Temple's bound for LiH₁₂¹⁴⁺ as a centred icosahedron

Nucleus 1 (charge 3) is at the origin; nuclei 2–13 (charge 1) are 2.5 from the origin along the cyclic shifts of (0,±2,±(√5+1)). They are held fixed. An electron in ℝ³, at distances r₁, …, r₁₃ from them, has H = −½Δ − 3/r₁ − 1/r₂ − … − 1/r₁₃ in atomic units. We enclose its ground energy E from a trial function's mean ⟨H⟩ and variance σ².

Bounds are rounded outwards (lower ones down, upper ones up), and gaps come from the printed numbers. Each basis's ⟨H⟩ and Eckart's numerator are rounded up, and ρ and Eckart's denominator down.

The point group Ih makes the sites within {2–13} equivalent. The distances, which the sums use unrounded, are
site | to 1 | to 2–13 | others' charge/distance, summed | ⟨H⟩ in its 1s orbital
1 | – | 2.5 (×12) | 4.80 | −9.30
2 | 2.5 | 2.63 (×5), 4.25 (×5), 5 | 4.48 | −4.91

The ground state has no node, so the group leaves it unchanged, and all trial functions below are invariant too. If ρ is at most the next level of that symmetry, then ⟨(H−E)(H−ρ)⟩ ≥ 0, so E ≥ ⟨H⟩ − σ²/(ρ − ⟨H⟩) once ⟨H⟩ < ρ. Birman–Schwinger with N Sturmian shells on each of the 13 sites and a bounded tail certifies these floors under the first three such levels:
N | lowest | second | third | time
2 | −24.6 | −16.1 | −15.2 | 10 ms
4 | −14.6 | −7.79 | −7.27 | 9 ms
6 | −11.2 | −6.50 | −5.36 | 10 ms
8 | −10.1 | −6.11 | −4.84 | 20 ms
12 | −9.51 | −5.93 | −4.52 | 40 ms
20 | −9.349 | −5.873 | −4.421 | 0.5 s
So take ρ = −5.88.

As a first trial function u, add up
2e^(−0.8r₁²) + 10e^(−4r₁²) + 8e^(−25r₁²).
With T = −½Δ and V = T − H, normalized u has ⟨T⟩ = 4.67, ⟨V⟩ = 13.92, ‖Tu‖² = 77.6, 2⟨Tu,Vu⟩ = 239.6 and ⟨V²⟩ = 267.9. So ⟨H⟩ is in [−9.25, −9.24] and σ² = ‖Hu‖² − ⟨H⟩² ≈ 77.6 − 239.6 + 267.9 − 85.4, from unrounded integrals, is at most 20.6, which gives E ≥ −9.25 − 20.6/3.36 ≥ −15.4.

Now give each site Gaussians with exponents 0.2×2.5ʲ, j = 0–31 for s, 1–10 for p, 1–6 for d and 2–4 for f, and keep their combinations of that symmetry; the interval integrals take 17 s. Temple uses the Ritz vector, and Lehmann's bound is Temple's maximized over the basis, which grows in j or in angular momentum, whichever gives the smaller σ². The split is the percentage of σ² within 0.04 of a site, from 0.04 to 0.4, and beyond 0.4 (uncertified).
basis | size | ⟨H⟩ | σ² ≤ | split | Temple | Lehmann | its gap/(−E)
s, j≤3 | 8 | −8.870 | 20.2 | 38/54/8 | −15.63 | −9.68 | 8.7%
s, j≤6 | 14 | −9.286 | 15.2 | 87/13/<1 | −13.75 | −9.56 | 2.9%
s, j≤10 | 22 | −9.299 | 3.06 | 99/1/<1 | −10.20 | −9.48 | 1.9%
s, j≤15 | 32 | −9.2999 | 0.321 | 100/<1/<1 | −9.394 | −9.365 | 0.70%
s, j≤20 | 42 | −9.29999 | 0.0330 | 99/<1/1 | −9.3097 | −9.3092 | 0.099%
s, j≤25 | 52 | −9.29999 | 0.00369 | 90/2/8 | −9.3011 | −9.3011 | 0.012%
s, j≤31 | 64 | −9.299992 | 0.000616 | 39/10/51 | −9.30018 | −9.30015 | 0.0017%
sp, j≤31 | 74 | −9.299999 | 0.000508 | 45/8/47 | −9.30015 | −9.30014 | 0.0015%
spd, j≤31 | 80 | −9.300004 | 0.000422 | 53/8/39 | −9.30013 | −9.30013 | 0.0014%
spdf, j≤31 | 83 | −9.300006 | 0.000380 | 59/9/32 | −9.30012 | −9.30012 | 0.0012%
In the last row Temple's bound is 0.000380/3.42 ≈ 0.00011 under ⟨H⟩, and beats the Sturmian floor −9.349.

Raising the top exponent from 186265 to 1.8×10⁷ divides σ² by 9.7 and lifts Temple's bound by 0.084, while the unrounded ⟨H⟩ moves by 6×10⁻⁸. A missing cusp costs variance in proportion to (charge × ψ)² at the site. The best ψ has |ψ| = 2.9 at {1} and |ψ| = 0.0026 at {2–13}, which, counting every site, predicts shares of 100% and <1%; within 0.04 of the sites, the row s, j≤15 has 100% and <1%. In the row s, j≤6, Lehmann's vector cuts Temple's error, measured from −9.300006, 17-fold although only 17% of it is the wanted state; 83% is the last row's second Ritz state, at −5.86.

Leaving out some of the 83 functions moves the two unrounded bounds as follows:
left out | ⟨H⟩ rises by | Lehmann falls by
j>10 | 6.1×10⁻⁵ | 0.13
exponents up to 0.5 | 0.00055 | 0.00021
p | 1.8×10⁻⁶ | 5.5×10⁻⁶
d | 6.1×10⁻⁶ | 1.8×10⁻⁵
f | 2.5×10⁻⁶ | 9.2×10⁻⁶
those on {1} | 2.2 | 0.49
those on {2–13} | 2.6×10⁻⁵ | 4.3×10⁻⁵

The second level's floor from N = 2, −16.1, is under E itself and can't serve as ρ. With ρ = −7.79 from N = 4, Temple's last gap would be 0.00025 in place of 0.00011. Lehmann's method with two levels under ρ = −4.43 gives E ≥ −9.30009. Its floor for the second level of this symmetry, with the second Ritz value, puts that level in [−5.85747, −5.85728], which is [3.44253, 3.44281] above E. By Eckart's inequality, at most (⟨H⟩ − E)/(ρ − E) ≤ 8.4×10⁻⁵/3.42 ≤ 2.5×10⁻⁵ of the last Ritz vector's squared norm lies outside the true state. Altogether −9.30009 ≤ E ≤ −9.300006.